Extending a lower bound as orbitals are added: 8 electrons in 7 orbitals of sulfur dioxide

Sulfur dioxide (O₂S, SMILES O=S=O, with its heavy atoms numbered from the left). It lies in the yz plane. Bond lengths in Å: O1–S, S–O3 1.43. We keep 8 electrons in 7 localized RHF/def2-SVP orbitals, and freeze the other 24. Filled in the mean field: 1 = πx(O1–S), 2 = πx(S–O3), 3 = p(O1), 4 = p(O3). Empty: 5 = πx*(O1–S–O3), 6 = outer σ′(O1–S–O3), 7 = outer σ(O1–S–O3). Outer orbitals lie beyond the valence shells.

Let a_p and b_p remove an up and a down electron from orbital p, and E_pq = a_p†a_q + b_p†b_q. Then H = Σ h_pq E_pq + ½ Σ (pq|rs) (E_pq E_rs − δ_qr E_ps) is defined by these rounded integrals, with h_pq = h_qp and (pq|rs) = (qp|rs) = (rs|pq). Any others are set to zero. That can drop small repulsion integrals, apart from their mean field, which we add to h. With that and the rounding, this H is only a model of the active space. Energies are in millihartree.
h11 = −3360, h22 = −3360, h33 = −3432, h44 = −3432, h55 = −2929, h66 = −2120, h77 = −2104, h12 = 37, h15 = −205, h16 = −347, h25 = −205, h26 = 347, h34 = −27, h37 = −296, h47 = −296
(11|11) = 599, (11|22) = 267, (11|33) = 590, (11|44) = 249, (11|55) = 412, (11|66) = 424, (11|77) = 396, (22|22) = 599, (22|33) = 249, (22|44) = 590, (22|55) = 412, (22|66) = 424, (22|77) = 396, (33|33) = 720, (33|44) = 241, (33|55) = 390, (33|66) = 416, (33|77) = 438, (44|44) = 720, (44|55) = 390, (44|66) = 416, (44|77) = 438, (55|55) = 430, (55|66) = 408, (55|77) = 382, (66|66) = 431, (66|77) = 399, (77|77) = 424
(12|12) = 13, (13|13) = 29, (15|15) = 108, (16|16) = 66, (17|17) = 8, (24|24) = 29, (25|25) = 108, (26|26) = 66, (27|27) = 8, (35|35) = 10, (36|36) = 9, (37|37) = 76, (45|45) = 10, (46|46) = 9, (47|47) = 76, (56|56) = 89, (67|67) = 13
(11|12) = −14, (11|15) = 124, (11|16) = 77, (11|25) = −60, (11|26) = −22, (11|37) = 90, (11|56) = 109, (22|12) = −14, (22|15) = −60, (22|16) = 22, (22|25) = 124, (22|26) = −77, (22|47) = 90, (22|56) = −109, (33|12) = −22, (33|15) = 147, (33|16) = 96, (33|25) = −52, (33|26) = −25, (33|37) = 133, (33|47) = −9, (33|56) = 115, (44|12) = −22, (44|15) = −52, (44|16) = 25, (44|25) = 147, (44|26) = −96, (44|37) = −9, (44|47) = 133, (44|56) = −115, (55|16) = 37, (55|26) = −37, (55|37) = 33, (55|47) = 33, (66|12) = −15, (66|15) = 34, (66|16) = 56, (66|25) = 34, (66|26) = −56, (66|37) = 48, (66|47) = 48, (77|12) = −13, (77|15) = 30, (77|16) = 50, (77|25) = 30, (77|26) = −50, (77|37) = 51, (77|47) = 51
(12|15) = −25, (12|16) = −17, (12|25) = −25, (12|26) = 17, (12|37) = −13, (12|47) = −13, (13|35) = 13, (13|67) = 11, (15|16) = 61, (15|25) = −11, (15|37) = 59, (15|47) = −9, (15|56) = 62, (16|26) = −15, (16|37) = 52, (16|47) = 8, (16|56) = 26, (24|45) = 13, (24|67) = −11, (25|26) = −61, (25|37) = −9, (25|47) = 59, (25|56) = −62, (26|37) = −8, (26|47) = −52, (26|56) = 26, (37|56) = 41, (47|56) = −41

We have numbered the empty orbitals roughly in order of falling occupation, from a preliminary diagonalization of the whole active space. We begin with orbitals 1 to 5, dropping every term of H that has another, and then bring back the others one at a time. H, E₀, the operators and the sums over orbitals always refer to the orbitals kept so far.

E₀ is the lowest energy of this finite-basis H for 8 electrons with total spin 0. ⟨H⟩ is linear in the moments γ_pq = ⟨E_pq⟩ and Γ(pq|rs) = ⟨E_pq E_rs⟩ − δ_qr γ_ps, the spin-free one- and two-electron reduced density matrices (RDMs). As H is real, we can take the state to be real, with γ_pq = γ_qp and Γ(pq|rs) = Γ(rs|pq) = Γ(qp|sr). Minimizing ⟨H⟩ over all values of the moments that meet a chosen set of necessary conditions is a semidefinite program, and gives a lower bound (the variational 2-RDM method, or bootstrap).

Our operators are the excitations E_pq, the triplet excitations M_pq = √6 b_p†a_q, the singlet pairs S_pq = b_q a_p + b_p a_q, the triplet pairs T_pq = √6 a_q a_p, the hole pairs S† and T†, and c_p = √2 a_p and c†. The square roots only clear fractions. Averaging a state over all directions of its spin leaves γ and Γ unchanged, so we always do so, for trial states too. Then γ and Γ determine the averages of our operators' products. Normal ordering gives
⟨E_pq†E_rs⟩ = δ_pr γ_qs + Γ(qp|rs)
⟨M_pq†M_rs⟩ = 3δ_pr γ_qs − Γ(qp|rs) − 2Γ(qs|rp)
⟨S_pq†S_rs⟩ = Γ(pr|qs) + Γ(ps|qr)
⟨T_pq†T_rs⟩ = Γ(pr|qs) − Γ(ps|qr)
For holes, add 2δ_pq w_rs + 2δ_rs w_pq − δ_ps w_rq − δ_rq w_ps to each Γ(pq|rs), where w = δ − γ.

The N-representability conditions that we impose are:
- Sum rules, two for the number of electrons and one for the total spin: Σ γ_pp = 8, Σ_r Γ(pq|rr) = 7γ_pq and Σ_r Γ(pr|rq) = −2γ_pq.
- Box bounds: 0 ≤ γ_pp ≤ 2, 0 ≤ Γ(pp|qq) ≤ 4, and any other γ is within ±1 and Γ within ±2.
- ⟨A†A⟩ ≥ 0 for each single operator A above.
- The square O†O has ⟨O†O⟩ ≥ 0 for every real combination O of the operators in a chosen basis, so that their moment matrix ⟨A†B⟩ is positive semidefinite. It has a block for each type of operator, and the constant 1 counts as type E. Complete blocks give the P (S, T), Q (S†, T†) and G (E, M) conditions. With only two holes, as at the start, Q alone would already be exact.

This H is small enough to diagonalize, so we do that first. To make a trial state, we take the main kets of the exact lowest state, and optimize and round their amplitudes. This trial state, which we don't normalize, gives an upper bound. In its kets, pq creates the singlet pair a_p†b_q† + a_q†b_p†, and pp creates a_p†b_p†.
ψ = 200|11 22 33 44⟩ − 27|11 33 44 55⟩ − 27|22 33 44 55⟩ − 11|12 33 44 55⟩ − 7|11 25 33 44⟩ − 7|15 22 33 44⟩
Its energy is U ≈ −15958.098, and its correlation energy, counted from its first ket, is 30. The orbitals hold 1.96, 1.96, 2.00, 2.00 and 0.09 electrons, each rounded separately. By the gap we mean U minus the lower bound, and by a gain or loss a rise or fall of the lower bound. We also solve with complete blocks beforehand, and use that bound and E₀ to judge our progress and decide when to stop.

We start with an empty basis. The bound is then −20764.

At each step we look for single operators or small groups that would rule out the current minimizer, and shortlist them, mainly by cheap estimates that use ψ. We try each candidate by solving again, and keep the one that raises the bound most per operator. Those that we show or work through are picked afterwards: the winner, and a sample that favours large gains and violations. Choices are made before rounding, and ties or very near ties are broken arbitrarily. Gains, losses and computed bounds follow from the rounded gaps, so a very small gain or loss shows as zero. Moments, matrix entries, weights and other diagnostics are each rounded from unrounded values, so they can disagree in the last digits, or show as zero when small. Numbers are computed in floating point unless they are called proved. Proved bounds are rounded outwards, and the windows between them come from the printed numbers, as do percentages. By the minimizer we mean the optimal moments, taken near their analytic centre if they aren't unique.

In tables, O combines the new operators, and perhaps some already in the basis, so that its square has a negative average at the minimizer.

Steps 1 to 16, showing only what we keep:
step | gap | add | O | ⟨O†O⟩ | in ψ | gain
1 | 4806 | M11, M15 | M11 − M15 | −14 | 0.1 | 541
2 | 4265 | M12 | M12 + M15 | −10 | 0.2 | 302
3 | 3963 | M21, M52, M55 | M52 + 0.9 M21 + 0.8 M55 | −21 | 5.6 | 978
4 | 2985 | M25 | M25 − 0.8 M52 | −7.4 | 2.6 | 344
5 | 2641 | M22 | M22 − 0.8 M21 − 0.6 M52 | −18 | 1.9 | 330
6 | 2311 | E15, E33, E44, E51 | E15 + E51 + 0.8 E33 − 0.8 E44 | −15 | 1.4 | 919
7 | 1392 | E25 | E25 − 0.7 E33 + 0.7 E44 | −4.9 | 0.05 | 685
8 | 707 | E22 | E15 − E22 + 0.8 E33 | −2.0 | 0.29 | 123
9 | 584 | E11 | E11 − E25 − 0.7 E44 | −1.8 | 0.50 | 104
10 | 480 | M33 | M15 − M33 | −7.8 | 0.12 | 104
11 | 376 | S11†, S15†, S33† | S33† + 0.7 S11† + 0.7 S15† | −11 | <0.1 | 111
12 | 264.5 | S22†, S25†, S44† | S44† + 0.7 S22† + 0.7 S25† | −11 | <0.1 | 134.0
13 | 130.5 | S55† | S33† + 0.7 S55† | −4.1 | 1.9 | 66.2
14 | 64.3 | E34 | E34 − 0.4 E33 | −1.0 | 0.64 | 34.5
15 | 29.82 | E43 | E43 − 0.7 E44 + 0.6 E33 | −1.1 | 0.04 | 19.35
16 | 10.47 | E52 | E25 + 0.6 E44 − 0.52 E11 + 0.2 E52 | −0.051 | 0.044 | 6.73

With 26 operators added, the gap is 3.74. We stop here to keep the program small. We try removing each operator in turn, but drop none.

The sum-of-squares certificate for the conditions that we chose, rounded to rational numbers and verified in exact arithmetic, proves E₀ ≥ −15961.84.

With the trial state, we have proved −15961.84 ≤ E₀ ≤ −15958.09, a window of 3.75, or 13% of ψ's correlation energy. Our earlier diagonalization gave E₀ ≈ −15958.21, so the lower bound is off by 3.63 and the upper by 0.12.

Now bring back orbital 6, outer σ′(O1–S–O3). That can lower E₀, so the last lower bound need not hold.

As before, we first diagonalize H, solve with complete blocks, and make a trial state:
ψ = 500|11 22 33 44⟩ − 73|11 33 44 55⟩ − 73|22 33 44 55⟩ − 29|12 33 44 55⟩ + 22|11 33 44 56⟩ − 22|22 33 44 56⟩ − 17|11 25 33 44⟩ − 17|15 22 33 44⟩ − 11|11 33 44 66⟩ − 11|22 33 44 66⟩ + 5|33 44 55 66⟩ − 4|11 22 33 55⟩ − 4|11 22 44 55⟩ − 3|11 26 33 44⟩ − 3|12 33 44 66⟩ + 3|16 22 33 44⟩ + 2|16 33 44 55⟩ − 2|26 33 44 55⟩ − |11 22 33 66⟩ − |11 22 44 66⟩ + |15 26 33 44⟩ − |16 25 33 44⟩
Its energy is U ≈ −15974.973, and its correlation energy, counted from its first ket, is 47. The orbitals hold 1.94, 1.94, 2.00, 2.00, 0.11 and 0.01 electrons.

With the basis that we have, the bound is −22062.

The dual solution is a certificate: it writes ⟨H⟩ as the bound plus nonnegative terms, such as weighted squares. A term's slack is its value in ψ, so the slacks add up to the gap and show where the bound, or ψ, falls short. In a tight certificate, an operator's square can therefore have a large weight only if the operator nearly annihilates ψ. A certificate's split into squares isn't unique, so squares that we quote in different places can come from different splits.

No operator in the basis acts on the new orbital yet. So for as long as box bounds account for over 30% of the gap, we try whole classes of operators that do, and keep the class that gains most per operator if it closes at least a fifth of the gap. The gap is 6087.
Slack in each block or other part of the certificate, leaving out any that rounds to zero: box bounds 6066, single operators 8, E 5, M 3, S† 5.
Terms with most slack, taking at most one from each block: 230(2 + Γ(33|56)) has 460; 230(2 − Γ(44|56)) has 460; 218(2 + Γ(11|56)) has 430.
The off-diagonal moments that lower the minimizer's energy most, relative to ψ, are Γ(33|56) = −2 (0.00 in ψ; coefficient 230 in ⟨H⟩, counting every term with this moment), Γ(44|56) = 2 (0.00 in ψ; coefficient −230 in ⟨H⟩), Γ(11|56) = −2 (−0.03 in ψ; coefficient 218 in ⟨H⟩) and Γ(22|56) = 2 (0.03 in ψ; coefficient −218 in ⟨H⟩).
add | gain
E16, E26, E36, E46, E56 | 4747
E16, E26, E36, E46, E56, E61, E62, E63, E64, E65, E66 | 5635
E61, E62, E63, E64, E65 | 4371
M16, M26, M36, M46, M56 | 2978
M16, M26, M36, M46, M56, M61, M62, M63, M64, M65, M66 | 4471
M61, M62, M63, M64, M65 | 2139
S16, S26, S36, S46, S56, S66 | 220
S16†, S26†, S36†, S46†, S56†, S66† | 3095
T16, T26, T36, T46, T56 | 199
T16†, T26†, T36†, T46†, T56† | 96
We keep E16, E26, E36, E46 and E56.

The gap is 1340.
Terms with most slack: 89(2 + Γ(56|56)) has 179; 66(2 + Γ(16|16)) has 129.
Off the diagonal, the energy is lowered most by γ16 = 0.66 (0.01 in ψ; coefficient −694 in ⟨H⟩), γ26 = −0.66 (−0.01 in ψ; coefficient 694 in ⟨H⟩), Γ(56|56) = −2 (0.01 in ψ; coefficient 89 in ⟨H⟩) and Γ(16|16) = −2 (−0.04 in ψ; coefficient 66 in ⟨H⟩).
add | gain
E61, E62, E63, E64, E65 | 863
E61, E62, E63, E64, E65, E66 | 888
M16, M26, M36, M46, M56 | 455
M16, M26, M36, M46, M56, M61, M62, M63, M64, M65, M66 | 1306
M61, M62, M63, M64, M65 | 443
S16, S26, S36, S46, S56, S66 | 67
S16†, S26†, S36†, S46†, S56†, S66† | 949
T16, T26, T36, T46, T56 | 27
T16†, T26†, T36†, T46†, T56† | 28
We keep E61, E62, E63, E64 and E65.

The gap is 477.
Terms with most slack: 35(2 − Γ(16|55)) has 71; 35(2 + Γ(26|55)) has 69; 34(2 − Γ(12|16)) has 68.
Off the diagonal, the energy is lowered most by Γ(16|66) = −1.98 (0.00 in ψ; coefficient 112 in ⟨H⟩), Γ(26|66) = 1.98 (0.00 in ψ; coefficient −112 in ⟨H⟩) and Γ(12|16) = 2 (0.00 in ψ; coefficient −34 in ⟨H⟩).
add | gain
E66 | 25
M16, M26, M36, M46, M56 | 436
M16, M26, M36, M46, M56, M61, M62, M63, M64, M65, M66 | 463
M61, M62, M63, M64, M65 | 384
S16, S26, S36, S46, S56, S66 | 51
S16†, S26†, S36†, S46†, S56†, S66† | 299
T16, T26, T36, T46, T56 | 28
T16†, T26†, T36†, T46†, T56† | 27
We keep M16, M26, M36, M46 and M56.

Steps 1 to 9, showing only what we keep:
step | gap | add | O | ⟨O†O⟩ | in ψ | gain
1 | 41.0 | E55 | E16 − 0.7 E55 | −0.39 | 0.10 | 23.5
2 | 17.53 | S56† | S11† − 0.9 S22† + 0.3 S56† | −0.15 | 0.034 | 4.70
3 | 12.83 | S66† | S11† + 0.9 S22† + 0.3 S55† + 0.2 S66† | −0.086 | 0.10 | 3.56
4 | 9.27 | M44 | M16 + M44 | −0.45 | 0.015 | 2.35
5 | 6.92 | M62 | M26 − 0.05 M62 + 0.04 M52 | −0.011 | 0.0049 | 1.29
6 | 5.63 | S12† | S12† + 0.8 S22† + 0.7 S11† + 0.2 S55† | −0.051 | 0.0094 | 0.90
7 | 4.73 | M51 | M56 + 0.9 M16 − 0.6 M55 + 0.4 M15 − 0.13 M51 | −0.029 | 0.022 | 0.66
8 | 4.07 | M61 | M16 − 0.05 M61 − 0.04 M51 | −0.0089 | 0.0049 | 0.76
9 | 3.31 | S16† | S15† + 0.7 S25† + 0.3 S16† − 0.06 S55† | −0.0035 | 0.0010 | 0.27

If a square averages to −v at the minimizer, forcing it up to zero should raise the bound by about kv²/2, where k is its stiffness. A new operator often gains more than that, since it allows other squares too. One extra solve gives the stiffness of every square: 1/k = gᵀ(∇²Φ)⁻¹g, where g is the gradient of that average with respect to the independent moments, and Φ = −μ Σ log det is the interior-point solver's barrier, summed over the blocks and scalar inequalities, at the central path's point with μ = gap/200. These estimates can be a poor guide, so we leave them out at steps where box bounds account for much of the gap, and out of a step's table, or its set of worked examples, if that has an estimate far above the gap.

Step 10. The gap is 3.04. We try 30 candidates, and show 6.
Slack by part: E 1.24, M 1.17, S† 0.63.
Terms with most slack: the square of M56 + 0.27 M11 + 0.18 M15 − 0.17 M25 + … with weight 88 has 0.5; the square of E26 − 0.86 E16 + 0.51 E56 − 0.48 E25 + … with weight 149 has 0.5.
Off the diagonal, the energy is lowered most by Γ(16|16) = −0.08 (−0.04 in ψ; coefficient 66 in ⟨H⟩), Γ(26|26) = −0.08 (−0.04 in ψ; coefficient 66 in ⟨H⟩) and γ26 = −0.0163 (−0.0136 in ψ; coefficient 694 in ⟨H⟩).
add | lowest eigenvector of the enlarged matrix | eigenvalue −v | eigenvector's square in ψ | k | kv²/2 | gain
E12 | 0.8 E56 + 0.3 E11 − 0.2 E25 − 0.2 E12 + … | −0.0015 | 0.0013 | 21 | <0.01 | 0.22
E66 | 0.5 E15 + 0.5 E25 − 0.3 E55 − 0.2 E66 + … | −0.00046 | 0.00030 | 120000 | 0.01 | 0.05
M34 | 0.6 M44 + 0.6 M34 + 0.3 M33 − 0.2 M22 + … | −0.0048 | 0.0015 | 0.025 | <0.01 | 0.00
M63 | M36 − 0.01 M63 | −0.00062 | 0.00041 | 38000 | 0.01 | 0.02
M65 | 0.7 M56 − 0.5 M26 − 0.4 M16 + 0.07 M65 + … | −0.0015 | 0.00070 | 20000 | 0.02 | 0.05
S11, S22, S66 | S66 + 0.04 S11 + 0.04 S22 | −0.0054 | 0.0032 | 7800 | 0.11 | 0.13
We keep E12, which moves an electron from πx(S–O3) to πx(O1–S). Since E12 puts an electron into the nearly full πx(O1–S), it nearly annihilates ψ, and its square averages to only 0.063 there. The new certificate has E12 in the square of E56 + 0.36 E11 − 0.31 E16 − 0.12 E12 + …, with weight 213, and its cross terms with E12 supply −19 of the coefficient −28 of Γ(11|12) in ⟨H⟩.

Step 11. The gap is 2.820. We try 30 candidates, and show 8.
add | eigenvector | −v | in ψ | k | kv²/2 | gain
E21 | 0.7 E56 + 0.4 E21 − 0.4 E22 − 0.3 E12 + … | −0.0048 | 0.0016 | 21000 | 0.24 | 0.612
E66 | 0.5 E25 + 0.4 E16 + 0.4 E15 − 0.2 E66 + … | −0.00048 | 0.00044 | 120000 | 0.014 | 0.052
M43 | 0.7 M33 + 0.6 M43 − 0.3 M11 + 0.2 M44 + … | −0.0046 | 0.0011 | 0.028 | <0.001 | 0.000
M64 | M46 − 0.01 M64 | −0.00058 | 0.00038 | 43000 | 0.007 | 0.025
M65 | 0.8 M56 − 0.4 M26 − 0.4 M16 + 0.08 M65 + … | −0.0017 | 0.00090 | 18000 | 0.026 | 0.064
S11, S22, S66 | S66 + 0.04 S11 + 0.04 S22 | −0.0059 | 0.0031 | 8900 | 0.15 | 0.188
S26† | 0.7 S25† + 0.4 S22† + 0.3 S11† − 0.3 S26† + … | −0.0019 | 0.0014 | 0.052 | <0.001 | 0.053
T13†, T23†, T35† | 0.6 T13† + 0.6 T23† − 0.5 T35† | −0.0048 | 0.00001 | 7800 | 0.090 | 0.167
We keep E21, which moves an electron from πx(O1–S) to πx(S–O3). Since E21 puts an electron into the nearly full πx(S–O3), it nearly annihilates ψ, and its square averages to only 0.063 there. The new certificate has E21 in the square of E56 − 0.39 E22 + 0.36 E11 − 0.28 E25 + 0.16 E21 + …, with weight 303, and its cross terms with E21 supply −27 of the coefficient −50 of Γ(12|25) in ⟨H⟩.

Step 12. The gap is 2.208. We try 31 candidates, and show 9.
Slack by part: E 0.82, M 0.85, S† 0.54.
add | eigenvector | −v | in ψ | k | kv²/2 | gain
M43 | 0.7 M33 + 0.6 M43 + 0.2 M44 − 0.1 M11 + … | −0.0028 | 0.00036 | 0.088 | <0.001 | 0.001
M45 | 0.8 M46 + 0.4 M36 − 0.3 M45 | −0.00040 | 0.000059 | 0.070 | <0.001 | 0.013
M63 | M36 − 0.011 M63 | −0.00068 | 0.00047 | 45000 | 0.010 | 0.027
M64 | M46 − 0.01 M64 | −0.00061 | 0.00041 | 49000 | 0.009 | 0.026
M65 | 0.8 M56 − 0.4 M26 − 0.4 M16 + 0.1 M65 + … | −0.0037 | 0.00072 | 9500 | 0.065 | 0.159
S11, S22, S66 | S66 + 0.04 S11 + 0.04 S22 | −0.0068 | 0.0029 | 12000 | 0.28 | 0.282
S13†, S35† | 0.7 S13† + 0.7 S35† | −0.0023 | <0.00001 | 19000 | 0.050 | 0.104
T13†, T35† | 0.7 T13† − 0.7 T35† | −0.0042 | 0.00001 | 7600 | 0.067 | 0.133
T24†, T45† | 0.7 T24† − 0.7 T45† | −0.0043 | 0.00001 | 7400 | 0.068 | 0.118
We keep M65, which moves an electron from πx*(O1–S–O3) to outer σ′(O1–S–O3) and flips its spin. The new certificate has M65 in the square of M56 − 0.44 M26 − 0.38 M16 + 0.06 M65 + …, with weight 64, and its cross terms with M65 supply 11 of the coefficient 52 of Γ(26|56) in ⟨H⟩.

Step 13. The gap is 2.049. We try 30 candidates, and show 8.
Terms with most slack: the square of S11† + 0.94 S22† + 0.8 S33† + 0.78 S44† + … with weight 28 has 0.34; the square of E56 + 0.47 E16 + 0.47 E15 − 0.46 E25 + … with weight 259 has 0.32; the square of M56 − 0.29 M25 + 0.28 M15 + 0.16 M11 + … with weight 82 has 0.29.
add | eigenvector | −v | in ψ | k | kv²/2 | gain
E66 | 0.5 E25 + 0.4 E15 − 0.3 E55 − 0.3 E66 + … | −0.00092 | 0.00062 | 32000 | 0.014 | 0.037
M43 | 0.7 M33 + 0.6 M43 + 0.2 M44 − 0.2 M11 + … | −0.0028 | 0.00035 | 0.052 | <0.001 | 0.002
M63 | M36 − 0.011 M63 | −0.00069 | 0.00047 | 47000 | 0.011 | 0.029
S11, S22, S55, S66 | 0.9 S66 + 0.5 S55 + 0.1 S11 + 0.1 S22 | −0.026 | 0.012 | 1400 | 0.47 | 0.692
S13†, S35† | 0.7 S13† + 0.7 S35† | −0.0021 | <0.00001 | 19000 | 0.042 | 0.123
S26† | 0.8 S25† + 0.4 S15† + 0.3 S22† − 0.2 S26† + … | −0.0014 | 0.00039 | 0.11 | <0.001 | 0.093
S34† | 0.7 S34† − 0.6 S33† − 0.4 S44† + … | −0.0011 | 0.00072 | 1.4 | <0.001 | 0.000
T13†, T35† | 0.7 T13† − 0.7 T35† | −0.0047 | 0.00001 | 8000 | 0.088 | 0.173
We keep S11, S22, S55 and S66. The new certificate has S11 in the square of S66 + 0.25 S55 + 0.07 S11 + 0.07 S22, with weight 60, and its cross terms with S11 supply 16 of the coefficient 66 of Γ(16|16) in ⟨H⟩.

With 31 operators added, the gap is 1.357. We stop here to keep the program small. We try removing each operator in turn, and drop M36 and M46, which add little. The gap is then 1.357.

The sum-of-squares certificate for the conditions that we chose, rounded to rational numbers and verified in exact arithmetic, proves E₀ ≥ −15976.331.

With the trial state, we have proved −15976.331 ≤ E₀ ≤ −15974.973, a window of 1.358, or 2.9% of ψ's correlation energy. Our earlier diagonalization gave E₀ ≈ −15975.030, so the lower bound is off by 1.301 and the upper by 0.057.

Now bring back orbital 7, outer σ(O1–S–O3).

As before, we first diagonalize H, solve with complete blocks, and make a trial state:
ψ = 200|11 22 33 44⟩ − 27|11 33 44 55⟩ − 27|22 33 44 55⟩ − 10|12 33 44 55⟩ + 8|11 33 44 56⟩ − 8|22 33 44 56⟩ − 6|11 25 33 44⟩ − 6|15 22 33 44⟩ − 5|11 22 33 77⟩ − 5|11 22 44 77⟩ − 5|11 25 33 47⟩ − 5|15 22 37 44⟩ − 4|11 33 44 66⟩ − 4|22 33 44 66⟩ + 3|11 26 33 47⟩ − 3|16 22 37 44⟩ − 2|11 33 47 55⟩ − 2|22 37 44 55⟩ + 2|33 44 55 66⟩ + |11 25 37 44⟩ − |11 26 33 44⟩ + |11 26 37 44⟩ − |12 33 44 66⟩ − |12 33 47 55⟩ − |12 37 44 55⟩ + |15 22 33 47⟩ + |16 22 33 44⟩ − |16 22 33 47⟩ + |16 37 44 55⟩ − |26 33 47 55⟩
Its energy is U ≈ −15994.645, and its correlation energy, counted from its first ket, is 67. The orbitals hold 1.95, 1.95, 2.00, 2.00, 0.09, 0.01 and 0.01 electrons, each rounded separately.

With the basis that we have, the bound is −21498.

The gap is 5503.
Slack by part: box bounds 5482, single operators 10, E 7, M 1, S† 3.
Off the diagonal, the energy is lowered most by Γ(33|37) = −2 (0.01 in ψ; coefficient 266 in ⟨H⟩), Γ(44|47) = −2 (0.01 in ψ; coefficient 266 in ⟨H⟩), Γ(11|37) = −2 (0.00 in ψ; coefficient 180 in ⟨H⟩) and Γ(22|47) = −2 (0.00 in ψ; coefficient 180 in ⟨H⟩).
add | gain
E17, E27, E37, E47, E57, E67 | 4866
E17, E27, E37, E47, E57, E67, E71, E72, E73, E74, E75, E76, E77 | 5283
E71, E72, E73, E74, E75, E76 | 4138
M17, M27, M37, M47, M57, M67 | 916
M17, M27, M37, M47, M57, M67, M71, M72, M73, M74, M75, M76, M77 | 1360
M71, M72, M73, M74, M75, M76 | 730
S17, S27, S37, S47, S57, S67, S77 | 152
S17†, S27†, S37†, S47†, S57†, S67†, S77† | 1112
T17, T27, T37, T47, T57, T67 | 0
T17†, T27†, T37†, T47†, T57†, T67† | 0
We keep E17, E27, E37, E47, E57 and E67.

The gap is 637.
Slack by part: box bounds 597, single operators 7, E 29, M 2, S† 2.
Terms with most slack: 76(2 + Γ(37|37)) has 148; 76(2 + Γ(47|47)) has 148; 22(2 + Γ(13|67)) has 44.
Off the diagonal, the energy is lowered most by γ37 = 0.51 (0.01 in ψ; coefficient −592 in ⟨H⟩), γ47 = 0.51 (0.01 in ψ; coefficient −592 in ⟨H⟩), Γ(37|37) = −2 (−0.05 in ψ; coefficient 76 in ⟨H⟩) and Γ(47|47) = −2 (−0.05 in ψ; coefficient 76 in ⟨H⟩).
add | gain
E71, E72, E73, E74, E75, E76 | 407
E71, E72, E73, E74, E75, E76, E77 | 417
M17, M27, M37, M47, M57, M67 | 152
M17, M27, M37, M47, M57, M67, M71, M72, M73, M74, M75, M76, M77 | 489
M71, M72, M73, M74, M75, M76 | 29
S17, S27, S37, S47, S57, S67, S77 | 79
S17†, S27†, S37†, S47†, S57†, S67†, S77† | 431
T17, T27, T37, T47, T57, T67 | 0
T17†, T27†, T37†, T47†, T57†, T67† | 0
We keep E71, E72, E73, E74, E75 and E76.

The gap is 229.9.
Terms with most slack: 22(2 + Γ(13|67)) has 44; 22(2 − Γ(24|67)) has 44; 22(2 + Γ(13|76)) has 44.
Off the diagonal, the energy is lowered most by Γ(47|77) = −1.25 (0.00 in ψ; coefficient 102 in ⟨H⟩), Γ(37|77) = −1.24 (0.00 in ψ; coefficient 102 in ⟨H⟩) and Γ(13|67) = −2 (0.00 in ψ; coefficient 22 in ⟨H⟩).
add | gain
E77 | 10.1
M17, M27, M37, M47, M57, M67 | 112.8
M17, M27, M37, M47, M57, M67, M71, M72, M73, M74, M75, M76, M77 | 115.5
M71, M72, M73, M74, M75, M76 | 12.3
S17, S27, S37, S47, S57, S67, S77 | 9.2
S17†, S27†, S37†, S47†, S57†, S67†, S77† | 71.5
T17, T27, T37, T47, T57, T67 | 0.0
T17†, T27†, T37†, T47†, T57†, T67† | 0.0
We keep M17, M27, M37, M47, M57 and M67.

The gap is 117.1.
Terms with most slack: 22(2 + Γ(13|67)) has 44; 22(2 − Γ(24|67)) has 44.
Off the diagonal, the energy is lowered most by Γ(13|67) = −2 (0.00 in ψ; coefficient 22 in ⟨H⟩), Γ(24|67) = 2 (0.00 in ψ; coefficient −22 in ⟨H⟩) and Γ(37|37) = −0.16 (−0.05 in ψ; coefficient 76 in ⟨H⟩).
add | gain
E77 | 0.2
M71, M72, M73, M74, M75, M76 | 2.4
M71, M72, M73, M74, M75, M76, M77 | 2.7
S17, S27, S37, S47, S57, S67, S77 | 0.9
S17†, S27†, S37†, S47†, S57†, S67†, S77† | 47.3
T17, T27, T37, T47, T57, T67 | 0.0
T17†, T27†, T37†, T47†, T57†, T67† | 0.7
We keep S17†, S27†, S37†, S47†, S57†, S67† and S77†.

We try the classes once more, but the one that gains most per operator would close less than a fifth of the gap, so we leave it out.

Step 1. The gap is 69.8. We try 30 candidates, and show 8.
Slack by part: box bounds 44, single operators 5, E 16, M 2, S† 3.
Terms with most slack: 22(2 − Γ(24|67)) has 44.
(a) The minimizer has Γ(24|67) = 2 (0.00 in ψ; coefficient −22 in ⟨H⟩), γ22 = 1.93, γ77 = 0.02, Γ(24|42) = −1.92 and Γ(67|76) = −0.01. For O = E42 − E67,
⟨O†O⟩ = [γ22 + Γ(24|42)] + [γ77 + Γ(67|76)] − 2Γ(24|67) = 0.01 + 0.01 − 4.00 = −3.98, against 0.01 in ψ.
Adding E42 would constrain Γ(24|67), whose box-bound term has slack 44. It gains 44.4.
(b) The minimizer has Γ(24|67) = 2 (0.00 in ψ; coefficient −22 in ⟨H⟩). For A = S26† and B = S47†,
⟨A†A⟩ = 2 − γ22 − γ66 + Γ(22|66) + Γ(26|62) = 0.06
⟨A†B⟩ = Γ(24|67) + Γ(27|64) = 2, ⟨B†B⟩ = 2 − γ44 − γ77 + Γ(44|77) + Γ(47|74) = 0.03
So O = A − B has ⟨O†O⟩ = −3.9, against 0.06 in ψ.
Adding S26† would constrain Γ(24|67), whose box-bound term has slack 44. It gains 43.4.
(c) The minimizer has Γ(24|67) = 2 (0.00 in ψ; coefficient −22 in ⟨H⟩). For A = T26† and B = T47†,
⟨A†A⟩ = 6 − 3γ22 − 3γ66 + Γ(22|66) − Γ(26|62) = 0.16
⟨A†B⟩ = Γ(24|67) − Γ(27|64) = 2, ⟨B†B⟩ = 6 − 3γ44 − 3γ77 + Γ(44|77) − Γ(47|74) = 0.00
So O = A − B has ⟨O†O⟩ = −3.8, against 0.14 in ψ.
Adding T26† and T47† would constrain Γ(24|67), whose box-bound term has slack 44. They gain 42.8.
Gains from other candidates: E24 → 44.2; M42 → 43.5; M46 → 43.8; S26 and S47 → 43.7; T26 and T47 → 44.0.
We keep E42, which moves an electron from πx(S–O3) to p(O3).

Step 2. The gap is 25.43. We try 29 candidates, and show 14.
Slack by part: box bounds 0.1, single operators 5.3, E 14.9, M 2.1, S 0.2, S† 2.8.
Terms with most slack: the square of E37 + 0.56 E16 + 0.54 E15 + 0.46 E33 + … with weight 228 has 5; the square of T47 with weight 141 has 2.1.
(a) The minimizer has Γ(22|55) = 0.16 (0.10 in ψ) and Γ(11|55) = 0.16 (0.10 in ψ). For A = M11, B = M22, C = M66 and D = M55,
⟨A†A⟩ = 3γ11 − 3Γ(11|11) = 0.041
⟨A†B⟩ = −Γ(11|22) − 2Γ(12|21) = −0.008, ⟨B†B⟩ = 3γ22 − 3Γ(22|22) = 0.039
⟨A†C⟩ = −Γ(11|66) − 2Γ(16|61) = −0.012, ⟨B†C⟩ = −Γ(22|66) − 2Γ(26|62) = −0.008, ⟨C†C⟩ = 3γ66 − 3Γ(66|66) = 0.025
⟨A†D⟩ = −Γ(11|55) − 2Γ(15|51) = −0.039, ⟨B†D⟩ = −Γ(22|55) − 2Γ(25|52) = −0.037, ⟨C†D⟩ = −Γ(55|66) − 2Γ(56|65) = −0.015, ⟨D†D⟩ = 3γ55 − 3Γ(55|55) = 0.096
So O = A + B + 0.9C + 0.8D has ⟨O†O⟩ = −0.034, against 0.0012 in ψ.
Adding M66 would give the enlarged matrix the lowest eigenvalue −0.019, whose eigenvector's square has stiffness 670, which suggests a gain of 0.12. It gains 1.37.
(b) The minimizer has Γ(34|43) = −1.963 (−1.990 in ψ; coefficient 0 in ⟨H⟩) and Γ(37|73) = 0.015 (−0.001 in ψ; coefficient 76 in ⟨H⟩). For A = M77, B = M33 and C = M44,
⟨A†A⟩ = 3γ77 − 3Γ(77|77) = 0.050
⟨A†B⟩ = −Γ(33|77) − 2Γ(37|73) = −0.045, ⟨B†B⟩ = 3γ33 − 3Γ(33|33) = 0.036
⟨A†C⟩ = −Γ(44|77) − 2Γ(47|74) = −0.033, ⟨B†C⟩ = −Γ(33|44) − 2Γ(34|43) = 0, ⟨C†C⟩ = 3γ44 − 3Γ(44|44) = 0.033
So O = A + 0.9B + 0.7C has ⟨O†O⟩ = −0.032, against 0.0011 in ψ.
Adding M77 would give eigenvalue −0.025 and stiffness 1600, so we expect 0.50. It gains 1.37.
Gains from other candidates: M34 → 0.00; M43 → 0.02; M45 → 0.02; M46 → 0.12; M53 → 0.08; S12 → 0.14; S13† → 0.59; S13† and S35† → 1.07; S24† → 0.30; T16 and T37 → 0.93; T15† and T16† → 0.19; T37† and T47† → 0.41.
We keep M66, which flips the spin in outer σ′(O1–S–O3).

Step 3. The gap is 24.06. We try 30 candidates, and show 10.
Off the diagonal, the energy is lowered most by Γ(15|37) = −0.16 (−0.09 in ψ; coefficient 118 in ⟨H⟩), γ16 = 0.022 (0.012 in ψ; coefficient −694 in ⟨H⟩) and Γ(25|47) = −0.16 (−0.09 in ψ; coefficient 118 in ⟨H⟩).
add | eigenvector | −v | in ψ | k | kv²/2 | gain
M24 | 0.9 M57 + 0.3 M24 − 0.3 M67 + 0.2 M17 + … | −0.024 | 0.015 | 850 | 0.24 | 0.33
M34 | 0.7 M34 − 0.4 M66 + 0.4 M44 + 0.3 M33 + … | −0.35 | 0.012 | 0.11 | 0.01 | 0.01
M36 | 0.7 M36 − 0.5 M57 − 0.5 M17 + 0.06 M27 + … | −0.10 | 0.007 | 1.8 | 0.01 | 0.75
M43 | 0.7 M43 − 0.4 M66 + 0.4 M33 + 0.3 M44 + … | −0.36 | 0.012 | 0.11 | 0.01 | 0.02
M73 | 0.8 M37 + 0.5 M15 + 0.3 M16 − 0.07 M73 + … | −0.024 | 0.028 | 480 | 0.14 | 0.16
S56 | S56 + 0.05 S11 − 0.04 S22 + … | −0.012 | 0.0003 | 6200 | 0.45 | 0.56
S13† | S13† − 0.1 S27† + 0.1 S57† + 0.06 S67† + … | −0.028 | 0.015 | 600 | 0.24 | 0.56
T16, T37 | 0.7 T37 + 0.7 T16 | −0.039 | 0.015 | 1600 | 1.2 | 0.76
T15†, T16† | T15† + 0.3 T16† | −0.012 | 0.0038 | 3600 | 0.26 | 0.17
T37†, T47† | 0.7 T47† + 0.7 T37† | −0.041 | 0 | 610 | 0.51 | 0.43
We keep M36, which moves an electron from outer σ′(O1–S–O3) to p(O1) and flips its spin. The new certificate has M36 in the square of M36 − 0.24 M17 + 0.06 M67 + …, with weight 23, and its cross terms with M36 supply all of the coefficient 22 of Γ(13|67) in ⟨H⟩.

Step 4. The gap is 23.31. We try 48 candidates, and show 7.
Gains from some candidates: E66 → 0.17; M34 → 0.01; M43 → 0.01; S56 → 0.47; S13† → 0.53; T16 and T26 → 0.35; T25†, T37† and T47† → 0.41.
A larger group can help where its members can't. So when progress is slow, we may also add many of a block's operators at once, and repeatedly drop those that the certificate needs least. Of the groups along the way that are small enough for one step (never over 14) and keep over 15% of the gain that the pruning starts with, we take the one that gains most per operator. Blocks that are hardly violated or lack fewer than four operators are left out. A dash means that the operators added gain too little to be worth pruning, or that pruning left no such group.
block | lowest eigenvalue if complete | missing operators | gain from all | group left by pruning | its gain | per operator
E | −0.11 | 14 | 7.56 | 1, E66 | 4.83 | 2.42
M | −0.27 | 24 | 6.10 | M35, M42, M71, M76 | 1.70 | 0.43
S | −0.091 | 24 | 3.99 | S33, S44, S56, S77 | 2.62 | 0.66
S† | −0.088 | 10 | 2.22 | S13†, S24† | 0.85 | 0.43
T | −0.10 | 21 | 2.60 | T15, T16, T25, T26 | 1.66 | 0.42
T† | −0.077 | 21 | 3.07 | T13†, T15†, T16†, T17†, T24†, T25†, T26†, T27†, T35†, T37†, T45†, T47†, T56†, T57† | 2.36 | 0.17
We keep the constant and E66.

Steps 5 to 8, showing only what we keep:
step | gap | add | O | ⟨O†O⟩ | in ψ | gain
5 | 18.48 | M73 | M37 − 0.06 M73 | −0.014 | 0.0080 | 0.88
6 | 17.60 | M74 | M47 − 0.06 M74 | −0.015 | 0.0080 | 0.72
7 | 16.88 | S13†, S35† | S13† + 0.6 S35† | −0.018 | 0.0025 | 0.89
8 | 15.99 | M13 | M57 + 0.4 M27 + 0.3 M13 | −0.014 | 0.016 | 0.42

With 35 operators added, the gap is 15.57. We stop here, and accept this gap against the 9.02 that complete blocks would leave. We try removing each operator in turn, and drop 12 that add little. We keep these, with a gap of 16.41:
Block E: all but E13, E14, E23, E24, E31, E32, E35, E41, E45, E46, E53, E54, E63, E64, E71, E72 and E77
Block M: all but M14, M23, M24, M31, M32, M34, M35, M41, M42, M43, M45, M46, M53, M54, M63, M64, M67, M71, M72, M75, M76 and M77
Block S: S11, S22, S55, S66
Block S†: S11†, S13†, S15†, S22†, S25†, S33†, S35†, S44†, S55†, S56†, S57†, S66†, S67†, S77†

The sum-of-squares certificate for the conditions that we chose, rounded to rational numbers and verified in exact arithmetic, proves E₀ ≥ −16011.07. These are some of its main squares:
weight | operator | slack
400 | E47 + 0.16 E44 + 0.14 E25 − 0.12 E33 + … | 2.0
398 | E37 + 0.18 E33 + 0.17 E15 − 0.12 E44 + … | 1.7
298 | E56 − 0.39 E22 + 0.39 E11 − 0.28 E25 + … | 0.5
228 | M66 + 0.72 M11 + 0.7 M22 + 0.65 M55 + … | 1.2
82 | S11† + 0.36 S15† − 0.18 S25† + 0.14 S55† + … | 0.4
To see why E22 and E11 go together, note that E22|11 22 33 44⟩ = E11|11 22 33 44⟩. So this ket of ψ is annihilated by E22 − E11. Its square averages to 0.18 in ψ, against 3.9 for E22 alone.
Note that S11†|22 33 44 55⟩ = S55†|11 22 33 44⟩. These kets have amplitudes −27 and 200 in ψ, so they cancel in S11† + 0.14 S55†. Its square averages to 0.015 in ψ, against 0.084 for S11† alone.

With the trial state, we have proved −16011.07 ≤ E₀ ≤ −15994.64, a window of 16.43, or 25% of ψ's correlation energy. Our earlier diagonalization gave E₀ ≈ −15996.05, so the lower bound is off by 15.02 and the upper by 1.41.

Here is a summary, with the gaps that complete blocks would leave, alone and with the T1 and T2 conditions (⟨O†O + OO†⟩ ≥ 0 for every cubic O):
orbitals | operators kept | gap | with P, Q and G | with T1 and T2 too
5 | 26 | 3.74 | 0.116 | 0.116
6 | 55 | 1.357 | 0.344 | 0.060
7 | 78 | 16.41 | 9.02 | 1.532